Cutting a C₁₃H₁₃ cation with one hexagon into fragments: lower bounds in the Hubbard model

The neutral parent is C₁₃H₁₃, with the SMILES [CH2]C(=C)C1=CC=CC(=C)C1=CC=C. Its 13 carbons, numbered in that order, have one π orbital each, and the 13 bonds are 1–2–3, 4–5–6–7–8–9, 10–11–12–13, 2–4, 4–10 and 8–10. The Hamiltonian is H = −t Σ hᵢⱼ + U Σ nᵢ↑nᵢ↓, where hᵢⱼ = Σσ (c†ᵢσ cⱼσ + h.c.) hops along a bond. Here t = 1 and U = 3, so energies are in units of t.

We bound E₀, the lowest energy of this finite lattice model with 12 π electrons, using interacting pieces of at most six atoms.

Bounds are rounded outwards (lower ones down, upper ones up), unless marked “about”. Gaps and percentages come from the printed numbers.

From above, the best determinant found, which breaks spin symmetry with |n↑ − n↓| up to 0.81, gives −8.356 and a matrix-product state of bond dimension 200 gives E₀ ≤ −9.646, with a hopping energy of −13.7. For a lower bound, put xᵢ = nᵢ − 1 and qᵢ = xᵢ²/2. Since Σxᵢ = −1, the on-site terms equal 3Σqᵢ − 1.5, and any multiple μ(Σxᵢ + 1) can be subtracted. If H is cut into pieces, E₀ is at least the sum of their lowest eigenvalues, each taken over all electron numbers N and spins S (Anderson's bound).

Start with the bonds. Each term is shared equally among those of the 13 pieces that contain it. Here μ = −1.8, which leaves a constant of 0.3. Like pieces share a row.

piece | how many | N, S | energy ≥
−h₁₂ + 3q₁ + q₂ + 1.8x₁ + 0.6x₂ | 3 | 2, 0 | −1.3630
−h₂₄ + q₂ + q₄ + 0.6(x₂ + x₄) | 3 | 2, 0 | −1.5616
−h₄₅ + q₄ + 1.5q₅ + 0.6x₄ + 0.9x₅ | 3 | 2, 0 | −1.4820
−h₅₆ + 1.5(q₅ + q₆) + 0.9(x₅ + x₆) | 3 | 2, 0 | −1.3861
−h₁₂,₁₃ + 1.5q₁₂ + 3q₁₃ + 0.9x₁₂ + 1.8x₁₃ | 1 | 2, 0 | −1.2313

So E₀ ≥ 0.3 − 3×1.3630 − 3×1.5616 − 3×1.4820 − 3×1.3861 − 1.2313 = −18.3094. The pieces' ground states disagree: ⟨q₁₂⟩ is 0.144 in {12, 13} but 0.162 in {11, 12} (the symmetry-averaged trial state has 0.147). Moving a little of a term to the piece where it contributes the higher energy raises the sum.

The next table tunes the shares, then adds a free-electron piece that spans the whole graph (its minimum is −Σ|one-electron levels|), and then lets overlapping pieces trade terms Sᵢ·Sⱼ, xᵢxⱼ and longer hops that cancel in the sum. Each entry has its own tuned μ. A piece that lies inside a larger one is dropped. A linking piece is a bond that those rings miss, with its neighbours if that makes at most six.

pieces | how many | atoms in each | equal | tuned | free piece | trades | gap/hopping energy | seconds
bonds | 13 | 2 | −18.31 | −18.12 | −13.57 | −13.57 | 29% | 2.3
stars (an atom and its neighbours) | 9 | 3–4 | −11.70 | −10.92 | −10.92 | −10.81 | 8.5% | 4.7
connected triples | 17 | 3 | −13.08 | −12.48 | −11.83 | −11.69 | 15% | 6.6
hexagons with linking pieces | 5 | 4–6 | −11.22 | −10.41 | −10.41 | −10.26 | 4.5% | 18
connected sets of four | 25 | 4 | −13.41 | −10.67 | −10.67 | −10.55 | 6.6% | 21
bonds with all their neighbours | 9 | 4–6 | −11.82 | −10.46 | −10.46 | −10.27 | 4.6% | 32

For the hexagons with linking pieces, the three steps remove 51%, 0% and 10% of the equal shares' gap. Without the free piece, the tuned bonds do worse than simply dropping U, which gives about −15.74.

Here is a whole certificate on the hexagons with linking pieces, with the shares from the column “tuned” rounded. Here μ = −0.85, which leaves a constant of −0.65. A piece's slack is its mean in the trial state less its bound.

piece | copies | N, S | energy ≥ | slack
−(h₁₂ + h₂₃ + h₂₄) − 0.5h₄₅ − 0.35h₄,₁₀ + 3(q₁ + q₂ + q₃) + 2.2q₄ + 0.45q₅ + 0.1q₁₀ + 0.85(x₁ + x₂ + x₃) + 0.4x₄ + 0.15x₅ | 1 | 6, 0 | −2.670 | 0.182
−0.5h₄₅ − 0.25h₄,₁₀ − (h₅₆ + h₆₇) − 0.4h₇₈ − 0.2h₈,₁₀ + 0.75q₄ + 2.55q₅ + 3q₆ + 2.65q₇ + 0.5q₈ + 0.45q₁₀ + 0.45x₄ + 0.7x₅ + 0.85x₆ + 0.75x₇ + 0.25x₈ + 0.2x₁₀ | 1 | 6, 0 | −2.579 | 0.221
−0.4h₄,₁₀ − 0.35h₈,₁₀ − 0.6h₁₀,₁₁ − 0.1h₁₁,₁₂ + 0.05(q₄ + q₈) + 1.95q₁₀ + 0.95q₁₁ + 0.1q₁₂ + 0.4x₁₀ + 0.25x₁₁ + 0.05x₁₂ | 1 | 5, 1/2 | −1.144 | 0.173
−0.6h₇₈ − h₈₉ − 0.45h₈,₁₀ + 0.35q₇ + 2.45q₈ + 3q₉ + 0.1x₇ + 0.6x₈ + 0.85x₉ | 1 | 3, 1/2 | −1.573 | 0.126
−0.4h₁₀,₁₁ − 0.9h₁₁,₁₂ − h₁₂,₁₃ + 0.5q₁₀ + 2.05q₁₁ + 2.9q₁₂ + 3q₁₃ + 0.25x₁₀ + 0.6x₁₁ + 0.8x₁₂ + 0.85x₁₃ | 1 | 4, 0 | −1.819 | 0.087

So E₀ ≥ −0.65 − 2.670 − 2.579 − 1.144 − 1.573 − 1.819 = −10.435. The slacks add up to 0.789, which is this certificate's gap, and 28% of that lies in the piece on {4, 5, 6, 7, 8, 10}. The best entry in the table of all the cuts gives −10.26 ≤ E₀ ≤ −9.646.